Exactly solvable pieces for the spin-1 Heisenberg model on the bilayer square lattice, J = (1, 1/3)

Spins 1 sit on the infinite bilayer square lattice. Its 2D cell has two sites (A1, A2), and A1(1,0) is A1 shifted by (1,0) cells. Each cell's five bonds form two symmetry classes:
class 1, J₁ = 1: A1–A1(1,0), A1–A1(0,1), A2–A2(1,0), A2–A2(0,1) (in a layer, making separate nets)
class 2, J₂ = 1/3: A1–A2 (rungs, making dimers)
H = Σ J Sᵢ·Sⱼ counts each bond once, with ħ = 1. Bound the ground-state energy per site, e.

Decimal bounds are rounded outwards (lower ones down, upper ones up). Gaps and percentages come from the printed numbers.

Let cₖ be the mean of ⟨S·S⟩ over class k. The classes have 2 and 1/2 bonds per site, so e = 2c₁ + (1/6)c₂. An operator inequality on a small piece, averaged over its symmetry copies, constrains c₁ and c₂ in any state. Minimizing e under such constraints gives a lower bound. A piece's sites are numbered as listed, and a sum of spins shares its letter with its quantum number.

Single bonds allow −2 ≤ c₁, c₂ ≤ 1, so e ≥ −13/3, with the optimum c = (−2, −2).

Stars.
(a) On the four-arm star {A1, A1(1,0), A1(−1,0), A1(0,1), A1(0,−1)}, K = S₂+S₃+S₄+S₅ and T = S₁+K give S₁·K = (1/2)T(T+1) − (1/2)K(K+1) − 1, with minimum −5 at (K, T) = (4, 3) (next −4 at (3, 2), then −3 at (2, 1)). Its four bonds of class 1 give 4c₁ ≥ −5, which the last optimum's −8 violates.
(b) On the five-arm star {A1, A2, A1(1,0), A1(−1,0), A1(0,1), A1(0,−1)}, K = S₂+…+S₆ and T = S₁+K give S₁·K = (1/2)T(T+1) − (1/2)K(K+1) − 1, with minimum −6 at (K, T) = (5, 4) (next −5 at (4, 3), then −4 at (3, 2)). Its bonds 1–3, 1–4, 1–5, 1–6 (class 1) and 1–2 (class 2) give 4c₁ + c₂ ≥ −6, which the last optimum's −10 violates.
By (a) and (b), e = (1/3)(4c₁) + (1/6)(4c₁ + c₂) ≥ −5/3 − 1 = −8/3, now at c = (−5/4, −1).

Complete multipartite pieces.
(c) On the square {A1, A2(1,0), A2, A1(1,0)} (opposite corners first), K = S₁+S₂, L = S₃+S₄ and T = K+L give K·L = (1/2)T(T+1) − (1/2)L(L+1) − (1/2)K(K+1), with minimum −6 at (K, L, T) = (2, 2, 0) (next −5 at (2, 2, 1)). Its bonds 1–4, 2–3 (class 1) and 1–3, 2–4 (class 2) give 2c₁ + 2c₂ ≥ −6, which the last optimum's −9/2 satisfies.
They gain nothing, as c = (−5/4, −1) still satisfies both inequalities kept for these pieces. The other is 4c₁ ≥ −6, from equal weights on the square {A1, A1(1,1), A1(1,0), A1(0,1)} (opposite corners first).

Trial states give upper bounds.
Put A2 down and A1 up, reversing with each step along the first or second axis. Then 4 of 4 and 1 of 1 bonds are antiparallel, so c = (−1, −1) and e ≤ −13/6 < −2.1666.
On each antiparallel bond of class 1, with i up and j down, now apply exp(−2iθ SˣᵢSʸⱼ), and write s = sin θ, u = cos θ. These gates commute, and a partner of spin S shortens a site's mean spin by u^(2S). Summing 2S over a site's partners gives m = 8. With g = uᵐ⁻¹, a gated bond's ⟨S·S⟩ is multiplied by gᵢgⱼ + s(gᵢ + gⱼ), and any other's by u^(2S) for each partner that its ends don't share:
  c₁ = −u¹⁴ − 2su⁷
  c₂ = −u¹⁶
At s = 0.12, c ≈ (−1.13157, −0.89044) and e ≤ −2.4115.

Each row keeps the pieces above it, except in the last column. Gaps run from the exact fractions above to the −2.4115 of the gated state, relative to its magnitude.
pieces added | inequalities kept for these pieces (the strongest for each left side) | e ≥ | gap | e ≥ from these and single bonds
single bonds | 4 | −4.3334 | 80% | −4.3334
stars | 5 | −2.6667 | 11% | −2.6667
complete multipartite pieces | 2 | −2.6667 | 11% | −3.2500
The last column also rests on:
  for complete multipartite pieces, e = (1/12)(2c₁ + 2c₂) + (11/24)(4c₁) ≥ −1/2 − 11/4 = −13/4
Of the inequalities kept in all rows together, three aren't printed above, as no bound in the table needs them.

So −2.6667 ≤ e ≤ −2.4115. The gated state leaves slack 0.4737 in (a) and 0.5833 in (b). Multiplied by 1/3 and 1/6, that is 62% and 38% of the gap of 0.2552. With e ≤ −2.4115, single bonds and the lettered inequalities force −1.250 ≤ c₁ ≤ −1.058; −1.766 ≤ c₂ ≤ 0.531. Separable pairs have c₁ ≥ −1, so there are entangled bonds in class 1.

Varying J₂ alone needs no new inequality. The bound is then a broken line:
J₂ | optimal c | e ≥
0 to 1 | (−5/4, −1) | −5/2 − (1/2)J₂
1 to 2 | (−1, −2) | −2 − J₂